The hyperfine ground state of a trapped electron with 74 nuclei

A spin 1/2, S₁, has H = Σ A S₁·I (model values, MHz) with 6 × ²³Na (I = 3/2, A = 50), 8 × ¹⁹F (I = 1/2, A = 30), 12 × ³⁵Cl (I = 3/2, A = 24), 24 × ¹⁹F (I = 1/2, A = 10) and 24 × ³⁵Cl (I = 3/2, A = 3). Bound the lowest energy E₀.

Bounds are rounded outwards (lower ones down, upper ones up), term by term in the sums for δ. Errors come from the printed bounds.

E₀ is at least the sum of the minima of H's parts, and for spins a ≤ b a dot product lies between −a(b+1) and ab. Nucleus by nucleus, E₀ ≥ −6×50×(1/2)×(3/2 + 1) − 8×30×(1/2)×(1/2 + 1) − 12×24×(1/2)×(3/2 + 1) − 24×10×(1/2)×(1/2 + 1) − 24×3×(1/2)×(3/2 + 1) = −1185.

Call the groups' total spins S₂ to S₆. A star of bonds has no sign problem, so by Perron–Frobenius the ground state has each at its largest size, K = 6×3/2 = 9 for S₂, 8×1/2 = 4 for S₃, 12×3/2 = 18 for S₄, 24×1/2 = 12 for S₅ and 24×3/2 = 36 for S₆. Lieb–Mattis gives its total spin, S = |9 + 4 + 18 + 12 + 36 − 1/2| = 157/2. The collinear state gives E₀ ≤ −(1/2)×(50×9 + 30×4 + 24×18 + 10×12 + 3×36) = −615, and group by group E₀ ≥ −50×(1/2)×(9 + 1) − 30×(1/2)×(4 + 1) − 24×(1/2)×(18 + 1) − 10×(1/2)×(12 + 1) − 3×(1/2)×(36 + 1) = −673.5.

Slice the couplings into nested layers, each with one coupling to a sum of spins S(…):
  20 S₁·S₂ ≥ −20×(1/2)×(9 + 1) = −100
  6 S₁·S(2,3) ≥ −6×(1/2)×(13 + 1) = −42
  14 S₁·S(2,3,4) ≥ −14×(1/2)×(31 + 1) = −224
  7 S₁·S(2,3,4,5) ≥ −7×(1/2)×(43 + 1) = −154
  3 S₁·S(2…6) ≥ −3×(1/2)×(79 + 1) = −120
So E₀ ≥ −640.

For spin 1/2 and A > 0 the ground state has every group up and the central spin down, mixed with single flip-flops. Its energy is −ΣAK/2 − δ, where the secular equation reads δ = Σ A²K/(2ΣAK + 2δ − A). Here 2ΣAK = 2460 and A²K = 50²×9 = 22500, 30²×4 = 3600, 24²×18 = 10368, 10²×12 = 1200, 3²×36 = 324. The right side falls with δ, so upper and lower bounds alternate, starting from half the largest A:
  δ ≤ 25 gives δ ≥ 22500/2460 + 3600/2480 + 10368/2486 + 1200/2500 + 324/2507 ≥ 9.14 + 1.45 + 4.17 + 0.48 + 0.12 = 15.36
  δ ≥ 15.36 gives δ ≤ 22500/2440.72 + 3600/2460.72 + 10368/2466.72 + 1200/2480.72 + 324/2487.72 ≤ 9.22 + 1.47 + 4.21 + 0.49 + 0.14 = 15.53
  δ ≤ 15.53 gives δ ≥ 22500/2441.06 + 3600/2461.06 + 10368/2467.06 + 1200/2481.06 + 324/2488.06 ≥ 9.217 + 1.462 + 4.202 + 0.483 + 0.13 = 15.494
  δ ≥ 15.494 gives δ ≤ 22500/2440.988 + 3600/2460.988 + 10368/2466.988 + 1200/2480.988 + 324/2487.988 ≤ 9.218 + 1.463 + 4.203 + 0.484 + 0.131 = 15.499
So E₀ ≥ −(2460/4 + 15.499) = −630.499, and E₀ ≤ −630.494.

From above, couple spins of sizes a and b to c (a ⊗ b → c), step by step. In a coupled state Sᵢ acts as gᵢS(X) (projection theorem), with g = 1 at first. Joining X to Y adds the energy G times the product S(X)·S(Y), where G = Σ A gᵢgⱼ over the bonds between them:
  Align S(2,3,4) to 31: g = 4/31 for spin 4, 9/31 for spin 9 and 18/31 for spin 18.
  Align S(5,6) to 48: g = 1/4 for spin 12 and 3/4 for spin 36.
  S₁ with S(2,3,4), 1/2 ⊗ 31 → 61/2: product (960.75 − 0.75 − 992)/2 = −16, G = 50×(9/31) + 30×(4/31) + 24×(18/31) = 1002/31, energy −16032/31; g scales by (0.75 − 16)/960.75 = −1/63 and 64/63.
  S(1,2,3,4) with S(5,6), 61/2 ⊗ 48 → 157/2: product (6240.75 − 960.75 − 2352)/2 = 1464, G = 10×(−1/63)×(1/4) + 3×(−1/63)×(3/4) = −19/252, energy −2318/21.
So E₀ ≤ −16032/31 − 2318/21 < −627.54, with S = 157/2.

Diagonalizing 6 states certifies −630.4970 ≤ E₀ ≤ −630.4969 MHz. Measured from the upper end, and relative to the 15.4969 that it gains below the collinear state, the errors are 3578% for nuclei, 277% for groups, 61% for layers, 0.014% for δ's lower bound on E₀ and 19% for the coupled state. At total Sᶻ = 157/2, ⟨Sᶻ⟩ ≈ −0.488 for S₁, 8.993 for S₂, 3.999 for S₃, 17.997 for S₄, 12.000 for S₅ and 36.000 for S₆, which add up to it apart from rounding.